Density-matrix bounds for thioacrolein (H₂CCHCHS) as it twists about C2–C3, (6e, 6o)

The model geometry is planar Cs, with these bond lengths in Å: C1–C2 1.35; C2–C3 1.45; C3–S 1.63; C1–H1 1.09; C1–H2 1.09; C2–H3 1.09; C3–H4 1.10. Angles: C3–C2–C1 122°, S–C3–C2 125°, H3–C2–C1 121°, H1–C1–C2 122°, H2–C1–C2 121°, H4–C3–C2 115°. Dihedrals: S–C3–C2–C1 180°, C3–C2–C1–H1 180°. From there the two halves turn rigidly about C2–C3, until the dihedral C1–C2–C3–S is θ = 0°, 30°, 60°, 90°, 120°, 150° and 180°. At each point H is the Coulomb Hamiltonian of 6 electrons in the 6 natural orbitals of a singlet CASSCF/6-31G solution, with 16 inner orbitals kept full. This finite model is defined by its integrals in double precision, and its lower bounds say nothing about the continuum.

Orbitals at 180° (main atomic weights):
1: σ(C2–C3); C2 2p 39%, C3 2p 31%
2: σ(C3–S); S 3p 51%, C3 2p 36%
3: π(C3–S); S 3p 59%, C3 2p 40%
4: π*(C3–S); C3 2p 54%, S 3p 39%
5: σ*(C3–S); S 3p 42%, C3 2p 25%, C3 2s 20%
6: σ*(C2–C3); C3 2p 32%, C2 2p 30%, C2 2s 19%

E(θ) is H's lowest singlet eigenvalue, in millihartree (mEh) from −513.321 hartree. The correlation energy will mean its depth below the restricted Hartree–Fock solution of H that is reached from Φ, the closed-shell determinant of these orbitals with most weight in that state. How do the lower bounds hold up along this path, and do MP2 or coupled cluster fall below them?

Energy bounds are rounded outwards (lower ones down, upper ones up), and MP2, CCSD and CCSD(T) energies towards E. The bounds' gaps, and the percentages that follow, come from the printed numbers.

⟨H⟩ is linear in the one- and two-electron density matrices (the moments), so its minimum under conditions that every state obeys is a lower bound, here certified in interval arithmetic. The minimizing moments are called the optimum. With annihilators a, occupations n = a†a and their total N, ⟨B†B⟩ ≥ 0 for any linear combination B of monomials aa (D), a†a† (Q) or a†a (G). For aaa (T1) or a†aa (T2), the three-electron terms cancel in ⟨B†B + BB†⟩ ≥ 0. The moments are spin-invariant, and obey the sum rules ⟨X(N − 6)⟩ = ⟨XS_z⟩ = 0 for X = 1 or a†a.

Full CI gives the trial state Ψ, which is numerically exact, so the gaps below are the lower bounds' own slack.
θ | natural occupations | weight of Φ | correlation energy | E ≤
0° | 1.98 1.97 1.91 0.09 0.03 0.02 | 0.94 | 77.5 | −73.580
30° | 1.98 1.97 1.91 0.09 0.03 0.02 | 0.94 | 78.2 | −73.543
60° | 1.98 1.97 1.91 0.09 0.03 0.02 | 0.93 | 80.3 | −70.388
90° | 1.98 1.97 1.90 0.10 0.03 0.02 | 0.93 | 81.8 | −67.121
120° | 1.98 1.97 1.90 0.10 0.03 0.02 | 0.93 | 80.9 | −69.489
150° | 1.98 1.97 1.91 0.09 0.03 0.02 | 0.93 | 78.8 | −75.800
180° | 1.98 1.97 1.91 0.09 0.03 0.02 | 0.94 | 77.8 | −79.162

Lower bounds, with each gap as a share of the correlation energy:
θ | DQ | DQG | DQG+T1 | DQG+T1+T2
0° | −311 (306%) | −78.93 (6.9%) | −74.976 (1.8%) | −73.826 (0.32%)
30° | −312 (305%) | −78.95 (6.9%) | −74.954 (1.8%) | −73.791 (0.32%)
60° | −312 (301%) | −75.97 (7.0%) | −71.840 (1.8%) | −70.638 (0.31%)
90° | −311 (298%) | −72.84 (7.0%) | −68.605 (1.8%) | −67.373 (0.31%)
120° | −311 (299%) | −75.13 (7.0%) | −70.954 (1.8%) | −69.740 (0.31%)
150° | −314 (302%) | −81.26 (6.9%) | −77.222 (1.8%) | −76.050 (0.32%)
180° | −316 (304%) | −84.53 (6.9%) | −80.563 (1.8%) | −79.411 (0.32%)
mean seconds | 0.05 | 0.09 | 0.2 | 1.1

Next is the DQG optimum, uncertified. An eigenvalue is the least value of a condition's mean square over B with coefficients of norm 1 (– if above −10⁻⁵).
θ | DQG gap | largest difference from Ψ's occupations | T1 eigenvalue | T2 eigenvalue | gap closed by T1
0° | 5.35 | 0.0085 | −0.0053 | −0.0082 | 74%
30° | 5.407 | 0.0086 | −0.0054 | −0.0083 | 74%
60° | 5.582 | 0.0090 | −0.0055 | −0.0085 | 74%
90° | 5.719 | 0.0093 | −0.0055 | −0.0087 | 74%
120° | 5.641 | 0.0092 | −0.0055 | −0.0086 | 74%
150° | 5.46 | 0.0087 | −0.0054 | −0.0083 | 74%
180° | 5.368 | 0.0085 | −0.0053 | −0.0082 | 74%

At 90°, where the DQG gap is largest in mEh, Ψ has the leading weights |222000⟩ 0.930, |220200⟩ 0.040, |211110⟩ 0.013 (digits are occupations of that point's natural orbitals, in order). The DQG optimum violates T1, for example on orbitals 2 [σ(C3–S)], 3 [π(C3–S)], 4 [π*(C3–S)] and 5 [σ*(C3–S)]. Take B₁ = a₄↓a₄↑a₂↑ and B₂ = a₅↑a₄↑a₃↓ (braces are anticommutators).
rounded mean of | Ψ | DQG
{B₁†, B₁} = n₂↑n₄↑n₄↓ + (1−n₂↑)(1−n₄↑)(1−n₄↓) = 1 − n₂↑ − n₄↑ − n₄↓ + n₂↑n₄↑ + n₂↑n₄↓ + n₄↑n₄↓ | 0.0467 | 0.0524
{B₂†, B₂} = n₃↓n₄↑n₅↑ + (1−n₃↓)(1−n₄↑)(1−n₅↑) | 0.0043 | 0.0017
{B₁†, B₂} = [n₄↑ + (1−n₄↑)]a†₂↑a†₄↓a₅↑a₃↓ = a†₂↑a†₄↓a₅↑a₃↓ | 0.0119 | 0.0140
In the last column the cross term's size exceeds the Cauchy–Schwarz limit √(0.0524×0.0017) = 0.0094. For B = B₁ − 3B₂, ⟨B†B + BB†⟩ = 0.0524 + 9×0.0017 − 6×0.0140 = −0.0163, against 0.0140 in Ψ. Alone, this 2×2 block gives E ≥ −72.72, closing 2.1% of the gap.

That optimum also violates T2, for example on orbitals 2 [σ(C3–S)], 4 [π*(C3–S)] and 5 [σ*(C3–S)]. For B = a†₄↓a₅↑a₂↑, {B†, B} = n₂↑(1−n₄↓)n₅↑ + (1−n₂↑)n₄↓(1−n₅↑) = n₄↓ − n₂↑n₄↓ + n₂↑n₅↑ − n₄↓n₅↑ has the mean 0.0011 in Ψ, but −0.0015 in that optimum. Alone, this inequality gives E ≥ −72.77, closing 1.2% of the gap.

At 180°, Ψ has the leading weights |222000⟩ 0.936, |220200⟩ 0.034, |211110⟩ 0.013. The DQG optimum violates T2, for example on orbitals 2 [σ(C3–S)], 4 [π*(C3–S)] and 5 [σ*(C3–S)]. For B = a†₄↓a₅↑a₂↑, {B†, B} = n₂↑(1−n₄↓)n₅↑ + (1−n₂↑)n₄↓(1−n₅↑) = n₄↓ − n₂↑n₄↓ + n₂↑n₅↑ − n₄↓n₅↑ has the mean 0.0010 in Ψ, but −0.0015 in that optimum. Alone, this inequality gives E ≥ −84.47, closing 1.1% of the gap.

That optimum also violates T1, for example on orbitals 2 [σ(C3–S)], 3 [π(C3–S)] and 5 [σ*(C3–S)]. Take B₁ = a₅↓a₃↑a₂↑ and B₂ = a₅↑a₃↓a₂↑.
rounded mean of | Ψ | DQG
{B₁†, B₁} = n₂↑n₃↑n₅↓ + (1−n₂↑)(1−n₃↑)(1−n₅↓) = 1 − n₂↑ − n₃↑ − n₅↓ + n₂↑n₃↑ + n₂↑n₅↓ + n₃↑n₅↓ | 0.0049 | 0.0036
{B₂†, B₂} = n₂↑n₃↓n₅↑ + (1−n₂↑)(1−n₃↓)(1−n₅↑) | 0.0016 | −0.0005
{B₁†, B₂} = [n₂↑ + (1−n₂↑)]a†₃↑a†₅↓a₅↑a₃↓ = a†₃↑a†₅↓a₅↑a₃↓ | 0.0019 | 0.0027
The last column's −0.0005 for B₂ is already impossible, and the cross term makes it worse. For B = B₁ − 2B₂, ⟨B†B + BB†⟩ = 0.0036 − 4×0.0005 − 4×0.0027 = −0.0092, against 0.0037 in Ψ. Alone, this 2×2 block gives E ≥ −84.48, closing 0.9% of the gap.

MP2, CCSD (iterated from the CISD amplitudes) and CCSD(T) are floating-point values for the same H, on the restricted Hartree–Fock solution that Φ relaxes to.
θ | HOMO–LUMO gap (hartree) | MP2 | CCSD | CCSD(T)
0° | 0.52 | −58.3 | −72.50 | −73.15
30° | 0.52 | −58.1 | −72.47 | −73.11
60° | 0.52 | −54.5 | −69.29 | −69.94
90° | 0.52 | −50.7 | −65.98 | −66.66
120° | 0.52 | −53.3 | −68.36 | −69.03
150° | 0.52 | −60.3 | −74.73 | −75.36
180° | 0.52 | −63.9 | −78.11 | −78.73
All the values shown lie above the upper bounds, and so above E.

One point's lower bound and another's upper bound enclose E(90°) − E(180°), which the trial energies put at 12.041.
conditions | at least | at most | width over that
DQG | −72.84 − (−79.162) = 6.322 | −67.121 − (−84.53) = 17.409 | 92%
DQG+T1 | −68.605 − (−79.162) = 10.557 | −67.121 − (−80.563) = 13.442 | 24%
DQG+T1+T2 | −67.373 − (−79.162) = 11.789 | −67.121 − (−79.411) = 12.29 | 4.2%
DQG+T1 proves that 180° is the lowest of these points in this orbital space, whereas DQG cannot rule out 150°.